Certified bond orders and spin correlations of a ring of 5 sites in the attractive Hubbard model

The five sites have one orbital each, and the five bonds are 1–2–3–4–5 and 1–5. The Hamiltonian is H = −t Σ hᵢⱼ + U Σ nᵢ↑nᵢ↓, where hᵢⱼ = Σσ (c†ᵢσ cⱼσ + h.c.) hops along a bond. Here t = −1 and U = −4, so energies are in units of |t|.

Consider the lowest state of this finite lattice model with five electrons and total spin S = Sᶻ = 1/2, or the equal mixture if there are several. We bound its expectation values of four local operators X, such as h₁₂, n₁↑n₁↓ and S₁·S₂. A bond's order is ⟨hᵢⱼ⟩/2.

Bounds are rounded outwards (lower ones down, upper ones up). Ratios and percentages come from the printed numbers.

The one-electron levels are −1.618 (twice), 0.618 (twice) and 2, so five free electrons leave an open shell, with one in the two orbitals at 0.618. A numerical eigenvector of spin 1/2 over 100 determinants shows that the lowest doublet has ⟨H⟩ ≤ −11.8022, against −11.1435 for the best determinant found, a correlation energy of 0.6587. So that doublet's ⟨X⟩ lies between the least and greatest values over all moments that obey its ceiling on ⟨H⟩, make ⟨A†B⟩ a positive semidefinite matrix, and have ⟨A†Z⟩ = 0 for Z = Σnᵢ − 5 and the total Sᶻ − 1/2 and S⁺. They are also invariant under the 10 permutations of the sites that preserve H. A and B run over 1, cᵢσ, nᵢ, nᵢ↑nᵢ↓, cᵢ↑cᵢ↓ and the spins Sᵢ and the families below, together with adjoints, spin-rotated images and i ↔ j.

level | added | moments | ⟨H⟩ ≥ | room under the ceiling | room/correlation energy | seconds for all X
1 | nᵢ↓cᵢ↑ on the 5 sites | 31 | −12.4405 | 0.6383 | 97% | 0.2
2 | c†ⱼ↓cᵢ↑cᵢ↓ on the 5 bonds; nᵢcⱼ↑ on the 5 bonds; c†ᵢσ cⱼσ′ and cᵢσ cⱼσ′ on the 5 bonds | 116 | −12.0189 | 0.2167 | 33% | 0.7
3 | c†ₖ↓cᵢ↑cᵢ↓ on the 5 pairs i, k two bonds apart; nᵢcₖ↑ on the 5 pairs i, k two bonds apart; Sᶻᵢcⱼ↑ + S⁻ᵢcⱼ↓ on the 5 bonds; the spin-½ parts of c†cc, one factor per site, on the 5 connected triples | 287 | −11.8367 | 0.0345 | 5.2% | 6.6
4 | stationarity conditions, ⟨[H, A†B]⟩ = 0, true of any eigenstate, for A and B of the form cᵢ↑ or nᵢ↓cᵢ↑ | 287 | −11.8362 | 0.0340 | 5.2% | 6.3

Each end of each interval on ⟨X⟩ has its own verified certificate.

X | level 1 | level 2 | level 3 | level 4 | symmetry-averaged trial state
h₁₂ | [−1.15, −0.77] | [−1.11, −0.84] | [−1.045, −0.928] | [−1.015, −0.966] | −0.998
n₁↑n₁↓ | [0.304, 0.396] | [0.312, 0.380] | [0.3289, 0.3579] | [0.3364, 0.3485] | 0.3407
S₁·S₂ | [−0.14, 0.07] | [−0.095, −0.006] | [−0.0606, −0.0353] | [−0.0546, −0.0439] | −0.0489
S₁·S₃ | [−0.14, 0.07] | [−0.026, 0.038] | [−0.0014, 0.0121] | [−0.0006, 0.0120] | 0.0044

Stationarity narrows the intervals by 7% for S₁·S₃ up to 58% for n₁↑n₁↓.

A worse trial state raises the ceiling. At level 3 the interval for h₁₂ then grows like this:

ceiling raised by | room | interval | width/√room
0 | 0.0345 | [−1.045, −0.928] | 0.63
0.03 | 0.0645 | [−1.063, −0.904] | 0.63
0.1 | 0.1345 | [−1.089, −0.861] | 0.62
0.5 | 0.5345 | [−1.151, −0.707] | 0.61

From the first row to the third, the width goes as the room to the power 0.49, near the ½ expected if the least energy at fixed ⟨X⟩ is quadratic in ⟨X⟩.